Bazley's bounds for two electrons on a sphere around a magnetic monopole, with screened Coulomb repulsion

Two electrons on a sphere that is pierced evenly by one flux quantum have H = ½(π₁² + π₂²) + V, with V = 5/(0.25r + r³) along the chord r, for unit radius. The π are kinetic momenta, every Landau level is kept, and there is no Zeeman term. E is the lowest level with total angular momentum 0, whose states are spatially antisymmetric.

Bounds are rounded outwards (lower ones down, upper ones up). Gaps and other percentages come from the printed numbers.

Write the state as f(r) times the free state in the lowest Landau level. On f, H = 1/2 + K + V, and means ⟨…⟩ have the weight r³ on [0, 2]. Here Krᵏ = ¼k(k + 4) rᵏ − k(k + 2) rᵏ⁻², so Kr² = −8 + 3r² and Kr⁴ = −24r² + 8r⁴. ⟨Krᵏ⟩ = 0 and ⟨r⟩ = 8/5 give ⟨r²⟩ = 8/3, ⟨r³⟩ = 32/7, ⟨r⁴⟩ = 8, ⟨r⁵⟩ = 128/9, ⟨r⁶⟩ = 128/5, ⟨r⁷⟩ = 512/11, ⟨r⁸⟩ = 256/3, ⟨r⁹⟩ = 2048/13 and ⟨r¹¹⟩ = 8192/15.

K has eigenfunctions f₀ = 1, f₁ = 1 − (3/8)r² and f₂ = 1 − r² + (5/24)r⁴, at 0, 3 and 8, and ⟨f₁²⟩ = ⟨1 − (3/4)r² + (9/64)r⁴⟩ = 1 − 2 + 9/8 = 1/8 and ⟨f₂²⟩ = ⟨1 − 2r² + (17/12)r⁴ − (5/12)r⁶ + (25/576)r⁸⟩ = 1 − 16/3 + 34/3 − 32/3 + 100/27 = 1/27. If P projects on the first n, Schwarz's inequality gives Bazley's V ≥ P(PV⁻¹P)⁻¹P. K plus this smaller operator is an n × n matrix with all other levels untouched, so its levels are lower bounds. V⁻¹ = (0.25r + r³)/5 needs
⟨f₀|0.25r + r³|f₀⟩ = ⟨(1/4)r + r³⟩ = 2/5 + 32/7 = 174/35
⟨f₀|0.25r + r³|f₁⟩ = ⟨(1/4)r + (29/32)r³ − (3/8)r⁵⟩ = 2/5 + 29/7 − 16/3 = −83/105
⟨f₁|0.25r + r³|f₁⟩ = ⟨(1/4)r + (13/16)r³ − (183/256)r⁵ + (9/64)r⁷⟩ = 2/5 + 26/7 − 61/6 + 72/11 = 1139/2310
⟨f₀|0.25r + r³|f₂⟩ = ⟨(1/4)r + (3/4)r³ − (91/96)r⁵ + (5/24)r⁷⟩ = 2/5 + 24/7 − 364/27 + 320/33 = 458/10395
⟨f₁|0.25r + r³|f₂⟩ = ⟨(1/4)r + (21/32)r³ − (59/48)r⁵ + (433/768)r⁷ − (5/64)r⁹⟩ = 2/5 + 3 − 472/27 + 866/33 − 160/13 = −2833/19305
⟨f₂|0.25r + r³|f₂⟩ = ⟨(1/4)r + (1/2)r³ − (79/48)r⁵ + (21/16)r⁷ − (935/2304)r⁹ + (25/576)r¹¹⟩ = 19094/135135.
Normalized, V⁻¹ ≈ [[0.9943, −0.4472, 0.04579], [−0.4472, 0.7889, −0.4314], [0.04579, −0.4314, 0.7630]], which is inverted before rounding.
n = 1 gives the level 5/(174/35) ≈ 1.006 < 3, so E − 1/2 ≥ 1.005.
For n = 2, inverting and adding K gives [[1.3498, 0.7651], [0.7651, 4.7012]], with lowest eigenvalue 3.0255 − √(1.6757² + 0.7651²) ≈ 1.183 < 8, so E − 1/2 ≥ 1.183.
For n = 3, inverting and adding K gives [[1.502, 1.161, 0.566], [1.161, 5.732, 1.475], [0.566, 1.475, 10.110]], with lowest eigenvalue 1.200 < 15, so E − 1/2 ≥ 1.200.

Rayleigh–Ritz in the same functions gives upper bounds. Here are the bounds on E − 1/2, with gaps relative to V's shift of this level, about 1.20.
n | lower | upper | gap
1 | 1.005 | 1.672 | 56%
2 | 1.183 | 1.214 | 2.6%
4 | 1.20243 | 1.20305 | 0.052%
8 | 1.2029006 | 1.2029051 | 0.00038%
16 | 1.20290328 | 1.20290389 | 5.1×10⁻⁵%
32 | 1.202903692 | 1.202903764 | 6.0×10⁻⁶%
The last step divides the gap by (5.1×10⁻⁵)/(6.0×10⁻⁶) ≈ 8.5 ≈ 2^3.1, and 86% of the rest is the lower bound's, measured from the middle of the final enclosure. Even functions miss the cusp f′(0)/f(0) = 20/3. Inner projections and Rayleigh–Ritz on 12 powers of r, odd ones included (70 ms), give 1.20290375375 ≤ E − 1/2 ≤ 1.20290375408. Altogether 1.70290375375 ≤ E ≤ 1.70290375408.